Bottom of the lowest band, from local energies, in a monoclinic lattice with space group Pc

A particle in the infinite continuum has H = −∇² + V, where

V = 0.3 C₁ + 0.2 C₂ + 0.3 C₃ + 0.2 C₄
C₁ = cos x
C₂ = sin x
C₃ = cos x cos y
C₄ = sin y cos z

The coordinates are the phases bᵢ·r of the cell's reciprocal basis, so ∇² = ∂x² + 0.5∂x∂z + 1.25∂y² + 1.5∂z², with energies in units of ħ²b₁²/2m. Reciprocal vectors G = (h, j, l) have integer entries, and |G|² = h² + 0.5hl + 1.25j² + 1.5l². Bound the least energy E₀, which is measured from V's mean.

Bounds are rounded outwards (lower ones down, upper ones up). Percentages come from the printed numbers.

Term by term V ≥ −(0.3×1 + 0.2×1 + 0.3×1 + 0.2×1) = −1, and subdividing the cell proves V ≥ v = −0.697. To improve on E₀ ≥ −0.697, write H = (∇ + ∇S)†·(∇ + ∇S) + ε, with S real and periodic. Here ε = V + ∇²S − |∇S|² is the local energy of exp(−S). The first term is nonnegative and annihilates exp(−S), so min ε ≤ E₀ ≤ max ε (Barta).

Build S from C₁, C₂, C₃ and C₄. Each symmetrized wave C below has −∇²C = tC, so its coefficient in ∇Cᵢ·∇Cⱼ is that in CᵢCⱼ times (tᵢ + tⱼ − t)/2.

wave | t | size at most
C₁ | 1 | 1
C₂ | 1 | 1
C₃ | 2.25 | 1
C₄ | 2.75 | 1
C₅ = cos y | 1.25 | 1
C₆ = sin(x − z) sin y | 3.25 | 1
C₇ = cos(x − z) sin y | 3.25 | 1
C₈ = cos 2x | 4 | 1
C₉ = sin 2x | 4 | 1
C₁₀ = sin(x + z) sin y | 4.25 | 1
C₁₁ = cos(x + z) sin y | 4.25 | 1
C₁₂ = cos 2y | 5 | 1
C₁₃ = cos 2x cos y | 5.25 | 1
C₁₄ = sin 2x cos y | 5.25 | 1
C₁₅ = cos 2z | 6 | 1
C₁₆ = cos(x − z) sin 2y | 7 | 1
C₁₇ = cos(x + z) sin 2y | 8 | 1
C₁₈ = cos 2x cos 2y | 9 | 1
C₁₉ = cos 2y cos 2z | 11 | 1

C₁² = 1/2 + (1/2) C₈, so |∇C₁|² = 1/2 − (1/2) C₈
C₁C₂ = (1/2) C₉, so ∇C₁·∇C₂ = −(1/2) C₉
C₁C₃ = (1/2) C₅ + (1/2) C₁₃, so ∇C₁·∇C₃ = (1/2) C₅ − (1/2) C₁₃
C₁C₄ = (1/2) C₇ + (1/2) C₁₁, so ∇C₁·∇C₄ = (1/8) C₇ − (1/8) C₁₁
C₂² = 1/2 − (1/2) C₈, so |∇C₂|² = 1/2 + (1/2) C₈
C₂C₃ = (1/2) C₁₄, so ∇C₂·∇C₃ = −(1/2) C₁₄
C₂C₄ = (1/2) C₆ + (1/2) C₁₀, so ∇C₂·∇C₄ = (1/8) C₆ − (1/8) C₁₀
C₃² = 1/4 + (1/4) C₈ + (1/4) C₁₂ + (1/4) C₁₈, so |∇C₃|² = 9/16 + (1/16) C₈ − (1/16) C₁₂ − (9/16) C₁₈
C₃C₄ = (1/4) C₁₆ + (1/4) C₁₇, so ∇C₃·∇C₄ = −(1/4) C₁₆ − (3/8) C₁₇
C₄² = 1/4 − (1/4) C₁₂ + (1/4) C₁₅ − (1/4) C₁₉, so |∇C₄|² = 11/16 − (1/16) C₁₂ − (1/16) C₁₅ + (11/16) C₁₉

For S = s₁C₁ + s₂C₂ + s₃C₃ + s₄C₄, ε has mean −0.5 s₁² − 0.5 s₂² − 0.5625 s₃² − 0.6875 s₄², and its terms include C₁ times 0.3 − s₁, C₂ times 0.2 − s₂, C₃ times 0.3 − 2.25 s₃ and C₄ times 0.2 − 2.75 s₄.

The coefficients 0.3, 0.2, 2/15 and 4/55 would make ∇²S cancel V. Tuned for a term-by-term estimate, S = 0.22 C₁ + 0.2 C₂ + 0.13 C₃ + 0.073 C₄ gives
ε = −0.0573699375 + 0.08 C₁ + 0.0075 C₃ − 0.00075 C₄ − 0.0286 C₅ − 0.00365 C₆ − 0.004015 C₇ + 0.00314375 C₈ + 0.044 C₉ + 0.00365 C₁₀ + 0.004015 C₁₁ + 0.0013893125 C₁₂ + 0.0286 C₁₃ + 0.026 C₁₄ + 0.0003330625 C₁₅ + 0.004745 C₁₆ + 0.0071175 C₁₇ + 0.00950625 C₁₈ − 0.0036636875 C₁₉.
The waves add up to at most 0.26068 in size, so E₀ ≥ −0.3181.

Tuned for the true minimum, S = 0.2 C₁ + 0.15 C₂ + 0.13 C₃ + 0.07 C₄ gives
ε = −0.044125 + 0.1 C₁ + 0.05 C₂ + 0.0075 C₃ + 0.0075 C₄ − 0.026 C₅ − 0.002625 C₆ − 0.0035 C₇ + 0.00769375 C₈ + 0.03 C₉ + 0.002625 C₁₀ + 0.0035 C₁₁ + 0.0013625 C₁₂ + 0.026 C₁₃ + 0.0195 C₁₄ + 0.00030625 C₁₅ + 0.00455 C₁₆ + 0.006825 C₁₇ + 0.00950625 C₁₈ − 0.00336875 C₁₉.
At (3π/2, 0, 0), ε ≈ −0.1650, and subdivision proves −0.1655 ≤ ε ≤ 0.122 everywhere.

Since min ε is concave in S, it can be maximized numerically, and then proved by subdivision. The listed waves join S in order of their terms' sizes in the last ε above. The shortfall is measured from the upper end of −0.07622 ≤ E₀ ≤ −0.07621, which Ritz's method and a Schur complement give in 467 fully symmetric functions (the ground state is positive, so it has that symmetry).

waves in S | rounded coefficients of C₁, C₂, C₃, C₄ | E₀ ≥ | relative shortfall | time
C₁, C₂, C₃ and C₄ | 0.20, 0.15, 0.13, 0.070 | −0.1640 | 115% | 68 ms
+ C₅, C₉ | 0.26, 0.17, 0.11, 0.071 | −0.1180 | 55% | 0.1 s
+ C₁₃, C₁₄, C₁₈ | 0.27, 0.18, 0.13, 0.071 | −0.1080 | 42% | 0.2 s
+ C₇, C₈, C₁₁, C₁₆, C₁₇ | 0.29, 0.19, 0.12, 0.071 | −0.0954 | 25% | 0.3 s
+ C₆, C₁₀, C₁₂, C₁₅, C₁₉ | 0.28, 0.19, 0.13, 0.072 | −0.0887 | 16% | 0.8 s
+ 19 more from the previous row's ε | 0.29, 0.19, 0.13, 0.072 | −0.0792 | 3.9% | 2.7 s

Add one wave to C₁, C₂, C₃ and C₄ and optimize again, for six of the 15 others. C₅ with a rounded coefficient of −0.042 gives E₀ ≥ −0.1312 (removing 37% of the shortfall), C₈ with 0.0068 gives −0.1600 (4.6%), C₉ with 0.0095 gives −0.1512 (15%), C₁₃ with 0.0079 gives −0.1537 (12%), C₁₄ with 0.0076 gives −0.1548 (10%) and C₁₈ with 0.0024 gives −0.1570 (8.0%).

Second-order perturbation theory gives −0.3²×(1/2)/1 − 0.2²×(1/2)/1 − 0.3²×(1/4)/2.25 − 0.2²×(1/4)/2.75 ≈ −0.07864, which is provably too low, by about 3.2% of |E₀|.